A Delsarte–Yudin test of the axes through an extended cyclic code of length 64 and dimension 12 over GF(2) as a ground state of 1/r² on ℝP⁶³

N = 2048 undirected axes in ℝ⁶⁴ act as classical particles. Two at an angle θ have the distance r = sin θ. The energy E sums 1/r² over all 2096128 pairs, and E₀ is its minimum. The candidate is the axes through the sequences of length 63 over GF(2) that obey the linear recurrence with characteristic polynomial z¹² + z¹⁰ + z⁸ + z⁷ + z² + 1, each followed by its sum, with each symbol replaced by ±1 and the whole vector normalized.

Bounds are rounded outwards (lower ones down, upper ones up). Unlike other decimals, differences from a bound (also as percentages) use its printed value, and shares of the slack are rounded so that they add up.

Words that differ in w places have the inner product 1 − (1/32)w. The code is linear, and listing it gives each word's partners as 3 at w = 22, 63 at w = 24, 567 at w = 26, 196 at w = 28, 966 at w = 30, 504 at w = 32, 966 at w = 34, 196 at w = 36, 567 at w = 38, 63 at w = 40, 3 at w = 42, 1 at w = 64. Opposite points share an axis, so the counts at ± each inner product are added and halved.

With t = cos²θ, a pair has f(t) = 1/(1 − t). The zonal polynomials of ℝP⁶³ are P₁ = (64t − 1)/63, P₂ = (1496t² − 132t + 1)/1365, P₃ = (22848t³ − 4760t² + 204t − 1)/18291, … Decimals are calculated from unrounded values, and then rounded.
t | partners n | f | P₁ | P₂ | P₃
0 | 252 | 1 | −1/63 | 1/1365 | −1/18291
1/256 | 966 | 256/255 | −1/84 | 277/745472 | −1.5002×10⁻⁵
1/64 | 196 | 64/63 | 0 | −17/33280 | 217/3567616
9/256 | 567 | 256/247 | 5/252 | −1129/860160 | 7.0061×10⁻⁵
1/16 | 63 | 16/15 | 1/21 | −3/2912 | −27/390208
25/256 | 3 | 256/231 | 1/12 | 927/532480 | −0.00028397
So E/N = ½ Σ n f = 1039.542. The candidate's structure factors S_k = 1 + Σ n P_k are S₁ = 0, S₂ = 5321/8320, S₃ = 1.0182, so it's a 1-design. Any configuration's S_k are sums of squares, and for h = Σ c_k P_k,
2E/N = 2048c₀ − h(1) + Σ n (f − h) + Σ_(k≥1) c_k S_k.
A bound needs h ≤ f and c₁, c₂, … ≥ 0.

With S₁ = 0 the 2047 partners have the mean t = 31/2047, so Jensen's inequality suggests a tangent nearby. At t = 1/66, f = 66/65 and f′ = 4356/4225, so the tangent is h = 68673/67600 + (68607/67600) P₁. The slack f − h = (4356/4225)(t − 1/66)²/(1 − t) is nonnegative on [0, 1). Hence E₀/N ≥ (2048c₀ − h(1))/2 = (2048 × 68673/67600 − 132/65)/2, and
1039.238 ≤ E₀/N ≤ 1039.542.

These bounds differ by 0.304, which is 41% of the 0.737 saved over random positions. Of the slack, 9.8% comes from t = 0, 20.8% from t = 1/256, under 0.1% from t = 1/64, 39.9% from t = 9/256, 25.6% from t = 1/16 and 3.9% from t = 25/256.